Overlapping pair projectors on a graph of six sites and nine bonds

Each site has d states, and Pᵢⱼ projects two sites on the pair state (i,j) = Σₖ|kk⟩/√d. Enclose the lowest eigenvalue E₀ of
  (a) H = −3P₁₂ − 4P₂₃ − 4P₂₄ − 4P₂₅ − P₂₆ − P₃₆ − 3P₄₅ − 4P₄₆ − P₅₆, with d = 3
  (b) H = −2P₁₂ − 3P₂₃ − 2P₂₄ − 2P₂₅ − 4P₂₆ − 3P₃₆ − 2P₄₅ − 2P₄₆ − 3P₅₆, with d = 4
  (c) H = −3P₁₂ − 2P₂₃ − P₂₄ − P₂₅ − 3P₂₆ − 2P₃₆ − 3P₄₅ − 2P₄₆ − 2P₅₆, with d = 4

Bounds, including intermediate ones, are rounded outwards (lower ones down, upper ones up). Percentages come from the rounded numbers as printed.

(a) Giving each term its own lowest eigenvalue, E₀ ≥ −25. Two projectors that share a site obey PP′P = P/d², so their ranges overlap by 1/d. Divide each bond's coupling into weights w for its two ends. Around one site, Σ wP is then at most the top eigenvalue of the Gram matrix with diagonal w and other entries √(ww′)/d. That matrix is diagonal plus rank one, so a number λ, no less than any w, is at least that eigenvalue if Σ w/(dλ − (d − 1)w) ≤ 1. Split −H into the left sides of
  3P₁₂ + 4P₂₃ + 2P₂₄ + 4P₂₅ + P₂₆ ≤ 6.94, as 3/14.82 + 4/12.82 + 2/16.82 + 4/12.82 + 1/18.82 ≤ 0.9985
  2P₂₄ + 3P₄₅ + 3P₄₆ ≤ 4.53, as 2/9.59 + 3/7.59 + 3/7.59 ≤ 0.9991
  P₃₆ + P₄₆ + P₅₆ ≤ 5/3, as 1/3 + 1/3 + 1/3 = 1
So E₀ ≥ −3941/300 ≥ −13.1367.

For an upper bound, take a + b + c with a = (1,3)(2,5)(4,6), b = (1,5)(2,3)(4,6), c = (1,2)(3,6)(4,5). Two such products, drawn together, form loops, and overlap by d^(loops − pairs). Pᵢⱼ multiplies that by 1 if i and j are an odd number of steps apart on a loop, by 1/d if an even number, and by 1/d² if on different loops. So
  ⟨a|H|a⟩ = −(8 + 17/9) = −89/9
  ⟨a|b⟩ = 1/3, ⟨a|H|b⟩ = −(1/3)(12 + 3/3 + 10/9) = −127/27
  ⟨a|c⟩ = 1/9, ⟨a|H|c⟩ = −(1/9)(16 + 9/3) = −19/9
  ⟨b|H|b⟩ = −(8 + 17/9) = −89/9
  ⟨b|c⟩ = 1/9, ⟨b|H|c⟩ = −(1/9)(19 + 6/3) = −7/3
  ⟨c|H|c⟩ = −(7 + 18/9) = −9
and ⟨H⟩ = [−89/9 + 2·(−127/27) + 2·(−19/9) − 89/9 + 2·(−7/3) − 9]/[1 + 2·(1/3) + 2·(1/9) + 1 + 2·(1/9) + 1] = −1271/111 ≤ −11.4504.

Hence −13.1367 ≤ E₀ ≤ −11.4504, a gap of 19% of the trial energy's depth below the spectrum's mean (at −25/9). Numerically (uncertified) E₀ ≈ −12.6014, so the upper bound has 68% of the slack.

(b) Term by term, E₀ ≥ −23. Split −H into the left sides of
  2P₁₂ + (5/2)P₂₃ + (3/2)P₂₄ + P₂₅ + 2P₂₆ ≤ 3.76, as 2/9.04 + 2.5/7.54 + 1.5/10.54 + 1/12.04 + 2/9.04 ≤ 0.9995
  (1/2)P₂₃ + (1/2)P₃₆ ≤ 0.625, as 0.5/1 + 0.5/1 = 1
  (1/2)P₂₄ + (1/2)P₄₅ + (1/2)P₄₆ ≤ 0.75, as 0.5/1.5 + 0.5/1.5 + 0.5/1.5 = 1
  P₂₅ + (3/2)P₄₅ + P₅₆ ≤ 1.83, as 1/4.32 + 1.5/2.82 + 1/4.32 ≤ 0.9949
  2P₂₆ + (5/2)P₃₆ + (3/2)P₄₆ + 2P₅₆ ≤ 3.59, as 2/8.36 + 2.5/6.86 + 1.5/9.86 + 2/8.36 ≤ 0.9951
So E₀ ≥ −10.555.

For an upper bound, take 3a + 2b + c with a = (1,2)(3,6)(4,5), b = (1,3)(2,6)(4,5), c = (1,3)(2,4)(5,6). So
  ⟨a|H|a⟩ = −(7 + 16/16) = −8
  ⟨a|b⟩ = 1/4, ⟨a|H|b⟩ = −(1/4)(11 + 3/4 + 9/16) = −197/64
  ⟨a|c⟩ = 1/16, ⟨a|H|c⟩ = −(1/16)(16 + 7/4) = −71/64
  ⟨b|H|b⟩ = −(6 + 17/16) = −113/16
  ⟨b|c⟩ = 1/4, ⟨b|H|c⟩ = −(1/4)(11 + 4/4 + 8/16) = −25/8
  ⟨c|H|c⟩ = −(5 + 18/16) = −49/8
and ⟨H⟩ = [9·(−8) + 12·(−197/64) + 6·(−71/64) + 4·(−113/16) + 4·(−25/8) − 49/8]/[9 + 12·(1/4) + 6·(1/16) + 4 + 4·(1/4) + 1] = −1733/196 ≤ −8.8418.

Hence −10.555 ≤ E₀ ≤ −8.8418, a gap of 23% of the trial energy's depth below the spectrum's mean (at −23/16). Numerically E₀ ≈ −9.7758, so the upper bound has 55% of the slack.

(c) Term by term, E₀ ≥ −19. Split −H into the left sides of
  3P₁₂ + 2P₂₃ + (1/2)P₂₄ + (1/2)P₂₅ + 2P₂₆ ≤ 3.79, as 3/6.16 + 2/9.16 + 0.5/13.66 + 0.5/13.66 + 2/9.16 ≤ 0.9970
  (1/2)P₂₄ + (3/2)P₄₅ + P₄₆ ≤ 1.71, as 0.5/5.34 + 1.5/2.34 + 1/3.84 ≤ 0.9951
  (1/2)P₂₅ + (3/2)P₄₅ + P₅₆ ≤ 1.71, as 0.5/5.34 + 1.5/2.34 + 1/3.84 ≤ 0.9951
  P₂₆ + 2P₃₆ + P₄₆ + P₅₆ ≤ 2.42, as 1/6.68 + 2/3.68 + 1/6.68 + 1/6.68 ≤ 0.9926
So E₀ ≥ −9.63.

For an upper bound, take 3a + b with a = (1,2)(3,6)(4,5), b = (1,3)(2,6)(4,5). So
  ⟨a|H|a⟩ = −(8 + 11/16) = −139/16
  ⟨a|b⟩ = 1/4, ⟨a|H|b⟩ = −(1/4)(11 + 2/4 + 6/16) = −95/32
  ⟨b|H|b⟩ = −(6 + 13/16) = −109/16
and ⟨H⟩ = [9·(−139/16) + 6·(−95/32) − 109/16]/[9 + 6·(1/4) + 1] = −1645/184 ≤ −8.9402.

Hence −9.63 ≤ E₀ ≤ −8.9402, a gap of 8.9% of the trial energy's depth below the spectrum's mean (at −19/16). Numerically E₀ ≈ −9.2844, so the lower bound has 50% of the slack.